A gap from dropping squares of the density: one C–H σ bond and one empty orbital of Cu(CH₃)₃

Cu(CH₃)₃, trigonal planar at the metal. Bond lengths in Å: C2–H4 1.10. We keep 2 electrons in 3 localized RHF/def2-SVP orbitals, and freeze the other 54. Filled in the mean field: 1 = σ(C2–H4). Empty: 2 = s(Cu), 3 = σ*(C2–H4).
H = Σ h_pq E_pq + ½ Σ (pq|rs) (E_pq E_rs − δ_qr E_ps), where E_pq = a†_p↑ a_q↑ + a†_p↓ a_q↓. It is defined by these rounded integrals, in millihartree, with h_pq = h_qp and (pq|rs) = (qp|rs) = (rs|pq). Any others are small, and are set to zero.
h11 = −1371, h22 = −83, h33 = −508, h12 = 17, h13 = 1, h23 = 39
(11|11) = 687, (11|22) = 235, (11|33) = 628, (22|22) = 283, (22|33) = 234, (33|33) = 630
(12|12) = 5, (13|13) = 150, (23|23) = 5
(11|12) = −17, (11|13) = −1, (11|23) = 1, (22|12) = −4, (22|13) = 33, (33|12) = −15, (33|13) = −12, (33|23) = 5
(12|13) = −3, (12|23) = 4, (13|23) = −5

The aim is a proved window on the lowest singlet level, with a gap that comes from an operator below H whose levels can be written down. The exact low levels and their states were computed first, by diagonalization. No proof relies on them, but they were used to pose the problem, and help to choose where to start, which bounds to try or keep and when to stop. A ket such as |ud0⟩ is the normalized, spin-adapted configuration with those occupations n1, n2, …, where u and d are single electrons that raise and lower the running spin by ½ (Condon–Shortley phases, creators in orbital order). Numbers are shown rounded, so 0.00 need not be exactly zero, and bounds are rounded outwards. Any number whose inputs aren't all shown comes from unrounded values, and a list of the lowest or largest may stop within a tie.

Setting up
E₁ ≤ E₂ ≤ … are the levels of H on the 6 singlet configurations of 2 electrons.
Measure energies from ⟨200|H|200⟩ = 2h11 + (11|11) = −2·1371 + 687 = −2055. The mean field of |200⟩, F_pq = h_pq + Σ_r n_r [(pq|rr) − ½(pr|rq)], has F11 = −684, F22 = 382, F33 = 598 and F23 = 44.
The lowest diagonal energies:
  |200⟩ at 0
  ⟨ud0|H|ud0⟩ = F22 − F11 − (11|22) + 2(12|12) = 382 + 684 − 235 + 2·5 = 841 (σ → s(Cu))
  ⟨u0d|H|u0d⟩ = F33 − F11 − (11|33) + 2(13|13) = 598 + 684 − 628 + 2·150 = 954 (σ → σ*)
  ⟨002|H|002⟩ = 2F33 − 2F11 + (11|11) + (33|33) − 4(11|33) + 2(13|13) = 2·598 + 2·684 + 687 + 630 − 4·628 + 2·150 = 1669 (σ² → σ*²)

A trial state for E₁
Let ψ be the normalized lowest state in a trial space of selected configurations, with the mean μ (an upper bound), the residual r = (H − μ)ψ and the variance σ² = |r|². Select |200⟩. Then μ = 0.0 and σ² = 22540. Adding a configuration f, with residual r and Δ = H_ff − μ, should lower μ by the second-order gain √(Δ²/4 + r²) − Δ/2 ≈ r²/Δ. Each addition cancels its share of σ², but brings new residuals.
Candidates to add:
  |002⟩: r = 150, Δ = 1669, gain 13, share 99.8%
Add it. Then μ = −13.37 and σ² = 118. If the first level is E and the second is at least β > μ, then ⟨(H − E)(H − β)⟩ ≥ 0 gives Temple's bound E ≥ μ − σ²/(β − μ), whose last term is the loss.

Dropping every square
For any occupations ν, put ρ_pp = n_p − ν_p and, for p < q, ρ_pq = E_pq + E_qp. With a and b running over these pairs, H = c + Σ u_a ρ_a + W, where W = ½ Σ (a|b) ρ_a ρ_b and u_pq = h_pq + Σ_r [ν_r (pq|rr) − ½(pr|rq)]. Any part of W with a positive definite matrix is a sum of squares and can be dropped, as in Onsager's argument.
Take ν from |200⟩, so that u_pq = F_pq + ½ Σ_r (ν_r − 1)(pr|rq):
  u11 = −684 + ½(687 − 5 − 150) = −418
  u22 = 382 + ½(5 − 283 − 5) = 240.5
  u33 = 598 + ½(150 − 5 − 630) = 355.5
  u12 = −4, u13 = 3.5, u23 = 40
There W has the mean ½ Σ (pq|pq)⟨ρ_pq²⟩ = 5 + 150 = 155, so c = −155. The matrix (a|b) is positive definite, by an exact check, so W ≥ 0. That leaves the one-electron operator 681 + Σ u_pq E_pq. Rotating the orbitals to diagonalize u turns its diagonal into −418.0, 228.0 and 368.1. The lowest fillings in this sector:
  200, one singlet: 681 − 2·418.04 = −155.1
  110, one singlet: −155.1 + 418.0 + 228.0 = 490.9
  101, one singlet: −155.1 + 418.0 + 368.1 = 631.0
So E₁ ≥ −156 and E₂ ≥ 490. With β = 490, E₁ ≥ −13.37396 − 118/503 = −13.609.

Keeping squares within bonds
To keep more, split the orbitals into pieces, and keep back from W some squares within single pieces. Borrow ½ε ρ_pq² for each pair across pieces, with ε the least whole number that makes the rest positive definite given Σ ρ_pp = 0. For such a pair u ρ_pq − ½ε ρ_pq² ≥ −(|u| + ε) m, where m can be n_p + n_q, 2 or 4 − n_p − n_q, and we take these for ν_p + ν_q below, at and above 2. What remains is a sum of independent pieces, whose levels add.
The pieces are (1,3) and orbital 2. With nothing kept, ε = 0 and level 2 is β = 455, with one electron in (1,3) and one electron in orbital 2. Each round scans a grid of multiples for each square, and a grid of changes to all of them at once. Each row is the best of one scan.
Changing these multiples of squares, with any others as they were (a negative one is borrowed):
  70ρ13²: ε = 0, β = 525
  150(ρ11 + ρ33)²: ε = 0, β = 570.5
  60ρ13² and 50(ρ11 + ρ33)²: ε = 0, β = 565
Keep 150(ρ11 + ρ33)². Level 2 then has the second singlet of (1,3).
Changing these multiples of squares:
  60ρ13²: ε = 1, β = 662
  100(ρ11 + ρ33)²: ε = 0, β = 555
  60ρ13² and 175(ρ11 + ρ33)²: ε = 6, β = 672
Keep 60ρ13² and 175(ρ11 + ρ33)². Level 2 then has one electron in (1,3) and one electron in orbital 2.
Changing these multiples of squares:
  55ρ13²: ε = 2, β = 679
  150(ρ11 + ρ33)²: ε = 1, β = 662
  65ρ13² and 150(ρ11 + ρ33)²: ε = 5, β = 655
Keep 55ρ13². Level 2 then has one electron in (1,3) and one electron in orbital 2. Another round finds nothing worth keeping.
Keeping 55ρ13² + 175(ρ11 + ρ33)², an exact check allows ε = 2. The pairs across pieces take c to −167 and the u_pp to −418, 198.5 and 313.5. Each piece's levels, for 0, 1, 2, … electrons:
  (1,3): 1536; 648, 1380; singlets 102, 951, 1581 and triplet 731.5; 543, 1275; 1327
  orbital 2: 0; 198.5; 397
The lowest sums that can be a singlet:
  nothing excited: −167 + 101.75 + 0 = −65.25
  one electron in (1,3) and one electron in orbital 2: −167 + 648 + 198.5 = 679.5
  the second singlet of (1,3): −167 + 951.5 + 0 = 784.5
So E₁ ≥ −66 and E₂ ≥ 679. With β = 679, E₁ ≥ −13.37396 − 118/692 = −13.545.
Keeping the Coulomb terms was also tried, and gives β = 589 in the best try (computed), so it isn't used. Treating the lowest few configurations exactly was also tried, and gives β = 827 in the best try (computed), but the simpler bounds above are kept.

Improving the trial state for E₁
Candidates to add:
  |020⟩ (σ² → s(Cu)²): r = 0.996·5 − 0.0888·5 = 4.54, Δ = 2185, gain 0.0094, share 17%
  |0ud⟩ (σ² → s(Cu) σ*): r = −0.0888·62.2 − 0.996·4.24 = −9.75, Δ = 1716, gain 0.055, share 81%
Add |0ud⟩, the best one of these for the window. Then μ = −13.4294 and σ² = 26.1. So E₁ ≥ −13.4294 − 26.1/692 = −13.4672. Instead, |020⟩ gives μ = −13.3834, σ² = 99.56, E₁ ≥ −13.5272.

Result
So E₁ lies in [−13.4672, −13.4294], a window of 0.0378. Diagonalization gives E₁ = −13.44277 and E₂ = 828 (computed).
Temple's loss with each β, for the states with σ² = 118 and 26.1:
  no squares kept, β = 490: 0.23 and 0.052
  squares within bonds, β = 679: 0.17 and 0.038
  the exact E₂, β = 828: 0.14 and 0.031

A second case: one Cu–C σ bond and one C–H σ bond of Cu(CH₃)₃ with its Cu–C10 bond stretched to 3.65 Å

Cu(CH₃)₃, trigonal planar at the metal, with its Cu–C10 bond stretched from 1.91 to 3.65 Å. Bond lengths in Å: C10–H13 1.10. We keep 4 electrons in 4 localized RHF/def2-SVP orbitals, and freeze the other 52. Filled in the mean field: 1 = σ(C10–H13), 2 = σ(Cu–C10). Empty: 3 = σ*(Cu–C10), 4 = σ*(C10–H13).
Now H has these integrals:
h11 = −1928, h22 = −1337, h33 = −614, h44 = −1096, h12 = −101, h13 = −4, h14 = −126, h23 = 288, h24 = −51, h34 = 27
(11|11) = 680, (11|22) = 360, (11|33) = 196, (11|44) = 624, (22|22) = 419, (22|33) = 244, (22|44) = 371, (33|33) = 264, (33|44) = 201, (44|44) = 625
(12|12) = 21, (13|13) = 7, (14|14) = 150, (23|23) = 63, (24|24) = 20, (34|34) = 7
(11|12) = 13, (11|13) = 11, (11|14) = −5, (11|23) = −103, (11|24) = 28, (11|34) = −4, (22|12) = 24, (22|13) = −7, (22|14) = 73, (22|23) = −93, (22|24) = 7, (22|34) = −2, (33|12) = 7, (33|13) = −6, (33|14) = 30, (33|23) = 3, (33|24) = 1, (44|12) = 10, (44|13) = 10, (44|14) = 1, (44|23) = −109, (44|24) = 21, (44|34) = −1
(12|13) = −11, (12|14) = 12, (12|23) = −8, (12|24) = 15, (12|34) = −9, (13|14) = −3, (13|23) = −1, (13|24) = −8, (13|34) = 5, (14|23) = −34, (14|24) = −5, (14|34) = 5, (23|24) = −4, (24|34) = −11

The aim is a proved window on the lowest singlet level, with a gap that comes from an operator below H whose levels can be written down. Again the exact levels and states were used to pose the problem, and help to choose where to start, which bounds to try or keep and when to stop.

Setting up
E₁ ≤ E₂ ≤ … are the levels of H on the 20 singlet configurations of 4 electrons.
Measure energies from ⟨2200|H|2200⟩ = 2h11 + 2h22 + (11|11) + (22|22) + 4(11|22) − 2(12|12) = −2·1928 − 2·1337 + 680 + 419 + 4·360 − 2·21 = −4033. The mean field of |2200⟩ has F11 = −549, F22 = −219, F33 = 196, F44 = 724, F12 = −64 and F34 = 22, with the rest at most 1 in size.
The lowest diagonal energies:
  |2200⟩ at 0
  ⟨2ud0|H|2ud0⟩ = F33 − F22 − (22|33) + 2(23|23) = 196 + 219 − 244 + 2·63 = 297 (σ(Cu–C10) → σ*(Cu–C10))
  ⟨u2d0|H|u2d0⟩ = F33 − F11 − (11|33) + 2(13|13) = 196 + 549 − 196 + 2·7 = 563 (σ(C10–H13) → σ*(Cu–C10))
  ⟨2u0d|H|2u0d⟩ = F44 − F22 − (22|44) + 2(24|24) = 724 + 219 − 371 + 2·20 = 612 (σ(Cu–C10) → σ*(C10–H13))
  |2020⟩ at 663

A trial state for E₁
Select |2200⟩. Then μ = 0.0 and σ² = 30800.
Candidates to add:
  |2020⟩ (σ(Cu–C10)² → σ*(Cu–C10)²): r = 63, Δ = 663, gain 5.9, share 13%
  |uudd⟩: r = −45, Δ = 1146, gain 1.8, share 7%
  |udud⟩: r = 42, Δ = 962, gain 1.8, share 6%
  |0202⟩ (σ(C10–H13)² → σ*(C10–H13)²): r = 150, Δ = 1655, gain 13, share 73%
Add |2020⟩ and |0202⟩, the best two of these for μ. Then μ = −19.26 and σ² = 4050.

Dropping every square
Take ν from |2200⟩, so that u_pq = F_pq + ½ Σ_r (ν_r − 1)(pr|rq):
  u11 = −549 + ½(680 + 21 − 7 − 150) = −277
  u22 = −219 + ½(21 + 419 − 63 − 20) = −40.5
  u33 = 196 + ½(7 + 63 − 264 − 7) = 95.5
  u44 = 724 + ½(150 + 20 − 7 − 625) = 493
  u12 = −64 + ½(13 + 24 + 1 + 5) = −42.5
  u23 = 0 + ½(−11 − 93 − 3 + 11) = −48
  u13 = 3, u14 = 2, u24 = −1, u34 = 19
There W has the mean ½ Σ (pq|pq)⟨ρ_pq²⟩ = 7 + 150 + 63 + 20 = 240, so c = −240. The matrix (a|b) is positive definite, by an exact check, so W ≥ 0. That leaves the one-electron operator 395 + Σ u_pq E_pq. Rotating the orbitals to diagonalize u turns its diagonal into −284.5, −48.9, 110.5 and 493.9. The lowest fillings in this sector:
  2200, one singlet: 395 − 2·284.5 − 2·48.95 = −271.9
  2110, one singlet: −271.87 + 48.95 + 110.5 = −112.4
  2020, one singlet: −271.9 + 2·48.95 + 2·110.5 = 47.0
So E₁ ≥ −272 and E₂ ≥ −113. With β = −113, which isn't above μ, there's no bound yet.

Keeping squares within bonds
The pieces are (1,4) and (2,3). With nothing kept, ε = 0 and level 2 is β = −174, with the second singlet of (2,3).
Changing these multiples of squares:
  45ρ14²: ε = 2, β = −101
  15(ρ23 + 0.8(ρ33 − ρ22))²: ε = 1, β = −78
  −100(ρ11 + ρ44)²: ε = 0, β = −174
  15ρ14², 15(ρ23 + 0.8(ρ33 − ρ22))² and −50(ρ11 + ρ44)²: ε = 1, β = −48
Keep 15ρ14², 15(ρ23 + 0.8(ρ33 − ρ22))² and −50(ρ11 + ρ44)². Level 2 then has the second singlet of (2,3).
Changing these multiples of squares:
  30ρ14²: ε = 1, β = −20
  10(ρ23 + 0.8(ρ33 − ρ22))²: ε = 0, β = −64
  −100(ρ11 + ρ44)²: ε = 1, β = −48
Keep 30ρ14². Level 2 then has the second singlet of (2,3). Another round finds nothing worth keeping.
Keeping 30ρ14² + 15(ρ23 + 0.8(ρ33 − ρ22))² − 50(ρ11 + ρ44)², an exact check allows ε = 1. The pairs across pieces take c to −252 and the u_pp to −233.5, 3, 75.5 and 473. Each piece's levels, for 0, 1, 2, … electrons:
  (1,4): 267; 213, 920; singlets 57, 826, 1476 and triplet 706.5; 453, 1160; 746
  (2,3): 32; 22, 171; singlets 18, 174, 337 and triplet 111; 100, 249; 189
The lowest sums that can be a singlet:
  nothing excited: −252 + 57.45 + 17.83 = −176.7
  the second singlet of (2,3): −252 + 57.4 + 174.4 = −20.2
  one electron in (1,4) and three electrons in (2,3): −252 + 213.5 + 100.1 = 61.6
So E₁ ≥ −177 and E₂ ≥ −21. With β = −21, which isn't above μ, there's no bound yet.

Keeping the Coulomb terms
For a diagonal bound, keep back C = ½κ Σ (pp|qq) ρ_pp ρ_qq − ½η Σ ρ_pp² from W, and borrow ½ε ρ_pq² for each p < q, with ε large enough that the rest is positive definite given Σ ρ_pp = 0. Since ρ_pq is at most m = 2 − |n_p + n_q − 2| in size, H is at least the diagonal B = c + Σ u_pp ρ_pp + C − Σ |u_pq| m − ½ε Σ m². Scan 21 pairs of κ and η. With β for level 2 of B, these rows have the best pair and some others:
  κ = 0 and η = 0: ε = 0, β = −269.5
  κ = 0.5 and η = 0: ε = 35.5, β = −434
  κ = 0.8 and η = 0: ε = 198.5, β = −1851
  κ = 1 and η = 5: ε = 1783, β = −20851
  κ = 1 and η = 10: ε = 866, β = −9857
  κ = 1 and η = 20: ε = 407, β = −4369
  κ = 1 and η = 40: ε = 178, β = −1661
With κ = 0 and η = 0, an exact check allows ε = 0, and B is lowest in this sector for these occupations:
  2200, one singlet: −240 + 0 + 0 − 108 + 0 = −348
  2110, one singlet: −240 + 136 + 0 − 165.5 + 0 = −269.5
  2020, one singlet: −240 + 272 + 0 − 223 + 0 = −191
So E₁ ≥ −348 and E₂ ≥ −270. With β = −270, which isn't above μ, there's no bound yet.

Giving the squares back to the lowest configurations
On |2200⟩, |2ud0⟩, |2020⟩, |u2d0⟩ and |ud20⟩, B is −348, −269.5, −191, 13 and 91.5, whereas H_ff is 0, 297, 663, 563 and 995. On the rest, B ≥ 173. Of six such sets of lowest configurations that were tried, this one best combines a wide gap with a small matrix.
Let i and j run over a model space, and on the span of the other configurations let H be at least a diagonal matrix with entries b_f > e. Completing the square in their amplitudes folds them into the effective Hamiltonian M_ij = H_ij − Σ_f H_if H_fj/(b_f − e) (Löwdin's partitioning). As H − e has no more negative eigenvalues than M − e, and M falls as e rises, level k is at least the lesser of e and M's k-th eigenvalue.
Fold into |2200⟩, |2ud0⟩, |2020⟩, |u2d0⟩ and |ud20⟩, with b_f = B_f and e = 165. This e is a round value near the best one, which was found numerically. The largest terms:
  |2u0d⟩: couplings 0, 16, 0, −7, −5; H_ff = 612, b_f − e = 9
  |uudd⟩: couplings −45, −40, −59, 18, −1.2; H_ff = 1146, b_f − e = 270
  |u02d⟩: couplings 0, −60, −107, 4, −9; H_ff = 1599, b_f − e = 471.5
  |0220⟩: couplings 7, 16, 21, −23, −88; H_ff = 1664, b_f − e = 209
  |0202⟩: couplings 150, 0, 0, 7.1, 0; H_ff = 1655, b_f − e = 912
  |0ud2⟩: couplings 0, 150, 0, 5, −5; H_ff = 1939, b_f − e = 1105.5
Then:
  M11 = 0 − 150²/912 − 45²/270 − 42²/270 − … = −40
  M22 = 297 − 16²/9 − 150²/1105.5 − 59²/199.5 − … = 210
  M33 = 663 − 107²/471.5 − 150²/1299 − 59²/270 − … = 594
  M44 = 563 − 7²/9 − 40²/560.5 − 28²/270 − … = 542
  M23 = 136 − 60·107/471.5 − 40·59/270 − 37·16/270 + … = 112
M's lower triangle:
  |2200⟩: −40
  |2ud0⟩: −13, 210
  |2020⟩: 52, 112, 594
  |u2d0⟩: −1, 74, 22, 542
  |ud20⟩: −2, −0.5, −95, −137, 949
Its eigenvalues are −46, 168, 513.5, 603 and 1016. So E₂ ≥ 165. With β = 165, E₁ ≥ −19.26 − 4050/184 = −41.3.

Improving the trial state for E₁
Candidates to add:
  |2ud0⟩: r = −0.0916·135.8 = −12.4, Δ = 316, gain 0.49, share 4%
  |2002⟩: r = 0.992·20 − 0.089·21 − 0.092·7 = 17.3, Δ = 1505, gain 0.20, share 7%
  |uudd⟩ (σ(C10–H13) σ(Cu–C10) → σ*(Cu–C10) σ*(C10–H13)): r = −0.992·45 + 0.092·59 + 0.089·59 = −34, Δ = 1165, gain 0.99, share 29%
  |udud⟩: r = 0.992·42 − 0.092·16 − 0.089·16 = 38.8, Δ = 981, gain 1.5, share 37%
  |ud02⟩: r = 0.992·7.07 + 0.089·73.5 = 13.55, Δ = 1421, gain 0.13, share 5%
  |0022⟩ (σ(C10–H13)² σ(Cu–C10)² → σ*(Cu–C10)² σ*(C10–H13)²): r = −0.092·150 − 0.089·63 = −19, Δ = 2311, gain 0.16, share 9%
Add all but |2ud0⟩ and |ud02⟩, the best four of these for the window. Then μ = −21.9 and σ² = 759. So E₁ ≥ −21.88 − 759/187 = −26.0. Choosing by gain gives μ = −22.37, σ² = 1127, E₁ ≥ −28.4. From here, aim for a window of at most 2 on E₁.
The largest |r| are 14 on |2ud0⟩, 14 on |u02d⟩ and 13 on |ud02⟩. Add all above 10, which takes the trial space from seven to 10 configurations. Then μ = −22.81 and σ² = 306. So E₁ ≥ −22.807 − 306/188 = −24.44.

Result
So E₁ lies in [−24.44, −22.8], a window of 1.64. Diagonalization gives E₁ = −23.088 and E₂ = 224 (computed).
Temple's loss with each β, for the states with σ² = 4050 and 306:
  no squares kept, β = −113: no bound
  squares within bonds, β = −21: no bound and 170
  Coulomb terms, β = −270: no bound
  folding, β = 165: 22 and 1.6
  the exact E₂, β = 224: 17 and 1.2